A one-dimensional cluster A₂B₂C with contact forces

The real line holds two bosons A of mass 1, two bosons B of mass 4 and one particle C of mass 2. H = Σpᵢ²/2mᵢ + Σgᵢⱼδ(xᵢ − xⱼ) over ten pairs (ħ = 1), where g(AA) = −2, g(AB) = −1, g(AC) = −1, g(BB) = −3 and g(BC) = −2. Is A₂B₂C stable, and where is the bottom E of its spectrum?

Decimal bounds, including those on the margin of stability, are rounded outwards (lower ones down, upper ones up). Percentages come from the printed bounds.

A pair of reduced mass μ has the cusp exp(−κ|x|), with κ = −μg: κ(AA) = 2 × 1/2 = 1, κ(AB) = 1 × 4/5 = 4/5, κ(AC) = 1 × 2/3 = 2/3, κ(BB) = 3 × 2 = 6 and κ(BC) = 2 × 4/3 = 8/3. So A₂ is bound at −½ × 1 × 2 = −1, AB is bound at −½ × 4/5 × 1 = −2/5, AC is bound at −½ × 2/3 × 1 = −1/3, B₂ is bound at −½ × 6 × 3 = −9 and BC is bound at −½ × 8/3 × 2 = −8/3.

Hall–Post: the internal kinetic energy is the sum of the pairs' relative ones with weights (mᵢ + mⱼ)/12, and each weight divides that pair's energy. That gives E ≥ −1/(1/6) − 4 × (2/5)/(5/12) − 2 × (1/3)/(1/4) − 9/(2/3) − 2 × (8/3)/(1/2) = −5501/150 ≥ −36.6734.

Barta: E is at least the least Hψ/ψ of any positive ψ. The product ψ of the ten cusps cancels every δ, and decays in each gap at the rate a = Σκ of the pairs spanning it. With vᵢ = −∂ᵢ ln ψ/mᵢ, the 16 orderings up to reflection have
ordering | a | v | Hψ/ψ = −Σ½mv² | probability, rounded to sum to 1
AABBC | 49/15, 68/15, 58/5, 20/3 | −49/15, −19/15, −53/30, 37/30, 10/3 | −398/15 | 0.1479
AABCB | 49/15, 68/15, 58/5, 154/15 | −49/15, −19/15, −53/30, 2/3, 77/30 | −26 | 0.0961
AACBB | 49/15, 68/15, 128/15, 154/15 | −49/15, −19/15, −2, −13/30, 77/30 | −1066/45 | 0.1306
ABABC | 49/15, 179/15, 58/5, 20/3 | −49/15, −13/6, 1/3, 37/30, 10/3 | −434/15 | 0.0562
ABACB | 49/15, 179/15, 58/5, 154/15 | −49/15, −13/6, 1/3, 2/3, 77/30 | −142/5 | 0.0365
ABBAC | 49/15, 179/15, 43/5, 20/3 | −49/15, −13/6, 5/6, 29/15, 10/3 | −2182/75 | 0.0758
ABBCA | 49/15, 179/15, 43/5, 49/15 | −49/15, −13/6, 5/6, 8/3, 49/15 | −714/25 | 0.1547
ABCAB | 49/15, 179/15, 179/15, 154/15 | −49/15, −13/6, 0, 5/3, 77/30 | −1318/45 | 0.0355
ABCBA | 49/15, 179/15, 179/15, 49/15 | −49/15, −13/6, 0, 13/6, 49/15 | −6626/225 | 0.0557
ACABB | 49/15, 43/5, 128/15, 154/15 | −49/15, −8/3, 1/15, −13/30, 77/30 | −26 | 0.0688
ACBAB | 49/15, 43/5, 179/15, 154/15 | −49/15, −8/3, −5/6, 5/3, 77/30 | −142/5 | 0.0492
BAABC | 154/15, 179/15, 58/5, 20/3 | −77/30, −5/3, 1/3, 37/30, 10/3 | −2158/75 | 0.0179
BAACB | 154/15, 179/15, 58/5, 154/15 | −77/30, −5/3, 1/3, 2/3, 77/30 | −706/25 | 0.0116
BABAC | 154/15, 179/15, 43/5, 20/3 | −77/30, −5/3, 5/6, 29/15, 10/3 | −434/15 | 0.0241
BACAB | 154/15, 179/15, 179/15, 154/15 | −77/30, −5/3, 0, 5/3, 77/30 | −6554/225 | 0.0057
BBAAC | 154/15, 128/15, 43/5, 20/3 | −77/30, 13/30, −1/15, 29/15, 10/3 | −398/15 | 0.0337
The least value, in ABCBA, proves E ≥ −6626/225 ≥ −29.4489. The probabilities go as 1/Πa, halved for ABCBA and BACAB with no separate mirror image, and averaging with their unrounded values gives E ≤ −27.2690.

The v need not be a gradient. Squaring ∂ᵢ + mᵢvᵢ proves E ≥ −max Σ½mv² whenever the separation speeds of two neighbours, before and after their exchange, add up to at least −2g: 4 for AA, 2 for AB, 2 for AC, 6 for BB and 4 for BC. The optimum rounds to this, with v reversed and negated in mirror images.
ordering | v | Σ½mv²
AABBC | −3.55, −1.55, −1.68, 1.32, 3.28 | 27.3905
AABCB | −3.59, −1.59, −1.64, 0.6, 2.64 | 27.3865
AACBB | −3.72, −1.72, −2.07, −0.31, 2.69 | 27.3477
ABABC | −3.22, −2.07, 0.06, 1.22, 3.25 | 27.2951
ABACB | −3.28, −2.05, 0, 0.6, 2.57 | 27.354
ABBAC | −3.1, −2.14, 0.86, 1.7, 3.24 | 27.386
ABBCA | −2.97, −2.19, 0.81, 2.67, 3.13 | 27.3422
ABCAB | −3.22, −2.07, 0, 1.4, 2.52 | 27.4348
ABCBA | −3.02, −2.14, 0, 2.14, 3.02 | 27.4388
ACABB | −3.48, −2.67, −0.32, −0.36, 2.64 | 27.4337
ACBAB | −3.33, −2.65, −0.72, 1.32, 2.54 | 27.37815
BAABC | −2.5, −1.65, 0.35, 1.18, 3.27 | 27.4002
BAACB | −2.5, −1.73, 0.27, 0.63, 2.54 | 27.333
BABAC | −2.51, −1.47, 0.77, 1.94, 3.26 | 27.37585
BACAB | −2.49, −1.64, 0, 1.64, 2.49 | 27.49
BBAAC | −2.62, 0.38, 0.14, 2.14, 3.33 | 27.4061
In ABBCA, for instance, AB has 0.78 + 1.22 = 2 with BABCA, BB has 2 × 3 = 6, BC has 1.86 + 2.14 = 4 with ABCBA and CA has 0.46 + 1.54 = 2 with ABBAC. Hence E ≥ −27.49.

For an upper bound, let the rate in a gap depend freely on the two groups that it separates: a = 3.3 for A–AB₂C, 10.4 for B–A₂BC, 6.6 for C–A₂B₂, 4.9 for A₂–B₂C, 11.8 for AB–ABC, 8.6 for AC–AB₂, 8.9 for B₂–A₂C and 11.7 for BC–A₂B.
ordering | probability, rounded to sum to 1 | v | Σ½mv² | contacts Σga
AABBC | 0.1424 | −3.3, −1.6, −1.7, 1.275, 3.3 | 26.65 | −6.6 − 4.9 − 35.1 − 13.2 = −59.8
AABCB | 0.0904 | −3.3, −1.6, −1.7, 0.65, 2.6 | 26.45 | −6.6 − 4.9 − 23.4 − 20.8 = −55.7
AACBB | 0.1188 | −3.3, −1.6, −2, −0.375, 2.6 | 24.53 | −6.6 − 4.9 − 17.8 − 31.2 = −60.5
ABABC | 0.0591 | −3.3, −2.125, 0.1, 1.275, 3.3 | 28.62 | −3.3 − 11.8 − 11.7 − 13.2 = −40
ABACB | 0.0375 | −3.3, −2.125, 0.1, 0.65, 2.6 | 28.42 | −3.3 − 11.8 − 11.7 − 20.8 = −47.6
ABBAC | 0.0804 | −3.3, −2.125, 0.8, 2, 3.3 | 28.65 | −3.3 − 35.4 − 8.6 − 6.6 = −53.9
ABBCA | 0.1609 | −3.3, −2.125, 0.8, 2.65, 3.3 | 28.22 | −3.3 − 35.4 − 17.2 − 3.3 = −59.2
ABCAB | 0.0372 | −3.3, −2.125, 0, 1.4, 2.6 | 28.98 | −3.3 − 23.6 − 11.8 − 10.4 = −49.1
ABCBA | 0.0586 | −3.3, −2.125, 0, 2.125, 3.3 | 28.95 | −3.3 − 23.6 − 23.6 − 3.3 = −53.8
ACABB | 0.0677 | −3.3, −2.65, −0.3, −0.375, 2.6 | 26.31 | −3.3 − 8.6 − 8.9 − 31.2 = −52
ACBAB | 0.0511 | −3.3, −2.65, −0.8, 1.4, 2.6 | 28.25 | −3.3 − 17.2 − 11.8 − 10.4 = −42.7
BAABC | 0.0188 | −2.6, −1.4, 0.1, 1.275, 3.3 | 28.65 | −10.4 − 23.6 − 11.7 − 13.2 = −58.9
BAACB | 0.0119 | −2.6, −1.4, 0.1, 0.65, 2.6 | 28.45 | −10.4 − 23.6 − 11.7 − 20.8 = −66.5
BABAC | 0.0255 | −2.6, −1.4, 0.8, 2, 3.3 | 28.67 | −10.4 − 11.8 − 8.6 − 6.6 = −37.4
BACAB | 0.0059 | −2.6, −1.4, 0, 1.4, 2.6 | 29.00 | −10.4 − 11.8 − 11.8 − 10.4 = −44.4
BBAAC | 0.0338 | −2.6, 0.375, 0.3, 2, 3.3 | 26.74 | −31.2 − 8.9 − 17.2 − 6.6 = −63.9
The unrounded entries give E ≤ −27.3180, and sums of 3, 8 and 24 such functions, with identical particles told apart and then symmetrized, give −27.3282, −27.3434 and −27.3468 (1.9 s).

Against E ≤ −27.3468, relative gaps are 34% for Hall–Post, 7.7% for Barta and 0.11% for the unrounded v, whose bound is −27.3769 (30 ms). Uncertified, the optimum's multipliers (and the trial state) give probability 0.175 (0.169) to ABBCA, 0.137 (0.140) to AABBC and 0.104 (0.112) to AACBB, the trial state's three likeliest orderings, while ⟨δ⟩ is 1.85 (1.83) for AA, 2.27 (2.28) for AB, 2.09 (2.08) for AC, 6.81 (6.80) for BB and 4.34 (4.33) for BC.

The same bound on the fragments gives thresholds of at least −21.2345 for A + AB₂C, at least −19.1005 for A₂ + B₂C, at least −14.5124 for C + A₂B₂, at least −11.1672 for B₂ + A₂C, at least −10.8960 for AC + AB₂, at least −7.5616 for B + A₂BC, at least −5.0687 for BC + A₂B and at least −4.4107 for AB + ABC. So A₂B₂C is stable, by at least 6.1123, or about 22% of |E|.